Rotating before bounding: seven Pauli strings on five qubits

Each site has a spin ½ with Pauli matrices X, Y, Z, and a string is a product of these. Enclose the lowest eigenvalue E₀ of
  (a) H = −X₅ + Y₁Z₃ − X₁X₅ + Z₃Y₅ + Z₁Z₂Y₃ + X₁X₃X₄ + X₃Y₄X₅
  (b) H = −4X₅ − 2Y₁Z₃ + 2X₁X₅ − 4Z₃Y₅ + 3Z₁Z₂Y₃ − X₁X₃X₄ + 4X₃Y₄X₅

Bounds, including intermediate ones, are rounded outwards (lower ones down, upper ones up). Percentages come from the rounded numbers as printed.

(a) A sum Σ aP of mutually anticommuting strings squares to Σ a², so it is at least −√(Σ a²). Splitting the terms into such groups,
  Z₁Z₂Y₃ − X₁X₅ + Z₃Y₅ ≥ −√(1 + 1 + 1) = −√3
  X₁X₃X₄ + X₃Y₄X₅ ≥ −√(1 + 1) = −√2
  Y₁Z₃ − X₅ ≥ −2 (term by term)
and E₀ ≥ −2 − √2 − √3 ≥ −5.1463.

A unitary U = exp(iθG/2) keeps the spectrum but changes this bound, so G and θ can be chosen to improve it. A string P that anticommutes with G becomes U†PU = cP + i·sPG, where c = cos θ and s = sin θ. G = Z₁Z₃X₅ with c = 0.6, s = −0.8 sends
  Y₁Z₃ → 0.6Y₁Z₃ + 0.8X₁X₅, −X₁X₅ → −0.6X₁X₅ + 0.8Y₁Z₃, Z₃Y₅ → 0.6Z₃Y₅ − 0.8Z₁Z₅, Z₁Z₂Y₃ → 0.6Z₁Z₂Y₃ + 0.8Z₂X₃X₅, X₃Y₄X₅ → 0.6X₃Y₄X₅ − 0.8Z₁Y₃Y₄
and gives H′ = −X₅ + 1.4Y₁Z₃ + 0.2X₁X₅ + 0.6Z₃Y₅ − 0.8Z₁Z₅ + 0.6Z₁Z₂Y₃ + 0.8Z₂X₃X₅ + X₁X₃X₄ + 0.6X₃Y₄X₅ − 0.8Z₁Y₃Y₄.

Grouping again,
  1.4Y₁Z₃ + 0.8Z₂X₃X₅ − 0.8Z₁Z₅ ≥ −1.8
  0.6Z₁Z₂Y₃ + 0.2X₁X₅ ≥ −0.633
  X₁X₃X₄ − 0.8Z₁Y₃Y₄ + 0.6X₃Y₄X₅ ≥ −1.415
  −X₅ + 0.6Z₃Y₅ ≥ −1.167
so E₀ ≥ −5.015.

For an upper bound, use the original H and start from the uniform mixture with Y₁Z₃ = Z₁Z₂Y₃ = X₁X₃X₄ = −1, X₅ = 1. Apply U in turn for
  G = Z₁Z₃X₅, c₁ = 15/17, s₁ = −8/17
  G = X₁Z₄X₅, c₂ = 12/13, s₂ = −5/13
  G = Z₃Z₅, c₃ = 24/25, s₃ = 7/25
Only products of the fixed strings have nonzero means in the starting state, so ⟨X₅⟩ = c₃ = 24/25, ⟨Y₁Z₃⟩ = −c₁c₂ = −180/221, ⟨X₁X₅⟩ = −s₁c₃ = 192/425, ⟨Z₃Y₅⟩ = −s₃ = −7/25, ⟨Z₁Z₂Y₃⟩ = −c₁c₂c₃ = −864/1105, ⟨X₁X₃X₄⟩ = −c₂c₃ = −288/325, ⟨X₃Y₄X₅⟩ = s₂ = −5/13. This gives ⟨H⟩ = −24/25 − 180/221 − 192/425 − 7/25 − 864/1105 − 288/325 − 5/13 ≤ −4.5589.

Hence −5.015 ≤ E₀ ≤ −4.5589, a gap of 10% of the trial energy's depth below the spectrum's mean (at 0). Numerically (uncertified) E₀ ≈ −4.6095, so the lower bound has 89% of the slack.

(b) Grouping the terms,
  −2Y₁Z₃ + 2X₁X₅ ≥ −√(4 + 4) = −2√2
  3Z₁Z₂Y₃ + 4X₃Y₄X₅ ≥ −√(9 + 16) = −5
  −4X₅ − 4Z₃Y₅ ≥ −√(16 + 16) = −4√2
  −X₁X₃X₄ ≥ −1
and E₀ ≥ −6 − 6√2 ≥ −14.4853.

G = Z₁Z₂X₃Y₅ with c = 0.6, s = 0.8 sends
  −4X₅ → −2.4X₅ + 3.2Z₁Z₂X₃Z₅, −4Z₃Y₅ → −2.4Z₃Y₅ + 3.2Z₁Z₂Y₃, 3Z₁Z₂Y₃ → 1.8Z₁Z₂Y₃ + 2.4Z₃Y₅, −X₁X₃X₄ → −0.6X₁X₃X₄ − 0.8Y₁Z₂X₄Y₅, 4X₃Y₄X₅ → 2.4X₃Y₄X₅ − 3.2Z₁Z₂Y₄Z₅
and gives H′ = −2.4X₅ + 3.2Z₁Z₂X₃Z₅ − 2Y₁Z₃ + 2X₁X₅ + 5Z₁Z₂Y₃ − 0.6X₁X₃X₄ − 0.8Y₁Z₂X₄Y₅ + 2.4X₃Y₄X₅ − 3.2Z₁Z₂Y₄Z₅.
G = X₁Z₂Z₃Y₄Z₅ with c = 0.6, s = −0.8 sends
  −2.4X₅ → −1.44X₅ + 1.92X₁Z₂Z₃Y₄Y₅, −2Y₁Z₃ → −1.2Y₁Z₃ + 1.6Z₁Z₂Y₄Z₅, 2X₁X₅ → 1.2X₁X₅ − 1.6Z₂Z₃Y₄Y₅, −0.8Y₁Z₂X₄Y₅ → −0.48Y₁Z₂X₄Y₅ − 0.64Z₁Z₃Z₄X₅, −3.2Z₁Z₂Y₄Z₅ → −1.92Z₁Z₂Y₄Z₅ − 2.56Y₁Z₃
and gives H″ = −1.44X₅ + 1.92X₁Z₂Z₃Y₄Y₅ + 3.2Z₁Z₂X₃Z₅ − 3.76Y₁Z₃ − 0.32Z₁Z₂Y₄Z₅ + 1.2X₁X₅ − 1.6Z₂Z₃Y₄Y₅ + 5Z₁Z₂Y₃ − 0.6X₁X₃X₄ − 0.48Y₁Z₂X₄Y₅ − 0.64Z₁Z₃Z₄X₅ + 2.4X₃Y₄X₅.

Grouping again,
  −3.76Y₁Z₃ + 1.2X₁X₅ − 0.64Z₁Z₃Z₄X₅ + 1.92X₁Z₂Z₃Y₄Y₅ ≥ −4.436
  5Z₁Z₂Y₃ + 2.4X₃Y₄X₅ + 3.2Z₁Z₂X₃Z₅ ≥ −6.404
  −0.6X₁X₃X₄ ≥ −0.6
  −1.44X₅ − 0.32Z₁Z₂Y₄Z₅ − 0.48Y₁Z₂X₄Y₅ − 1.6Z₂Z₃Y₄Y₅ ≥ −2.229
so E₀ ≥ −13.669.

For an upper bound, use the original H and start from the uniform mixture with Y₁Z₃ = X₁X₃X₄ = X₅ = 1, Z₁Z₂Y₃ = −1. Apply U in turn for
  G = X₁Z₄X₅, c₁ = 4/5, s₁ = 3/5
  G = Z₃Z₅, c₂ = 15/17, s₂ = −8/17
  G = Y₁Z₂Y₃X₅, c₃ = 40/41, s₃ = −9/41
Then ⟨X₅⟩ = c₂ = 15/17, ⟨Y₁Z₃⟩ = c₁c₃ = 32/41, ⟨X₁X₅⟩ = c₁c₂s₃ = −108/697, ⟨Z₃Y₅⟩ = −s₂ = 8/17, ⟨Z₁Z₂Y₃⟩ = −c₁c₂c₃ = −480/697, ⟨X₁X₃X₄⟩ = c₁c₂ = 12/17, ⟨X₃Y₄X₅⟩ = −s₁c₃ = −24/41. This gives ⟨H⟩ = −4·(15/17) − 2·(32/41) + 2·(−108/697) − 4·(8/17) + 3·(−480/697) − 12/17 + 4·(−24/41) = −8640/697 ≤ −12.3959.

Hence −13.669 ≤ E₀ ≤ −12.3959, a gap of 10% of the trial energy's depth below the spectrum's mean (at 0). Numerically E₀ ≈ −13.0677, so the upper bound has 53% of the slack.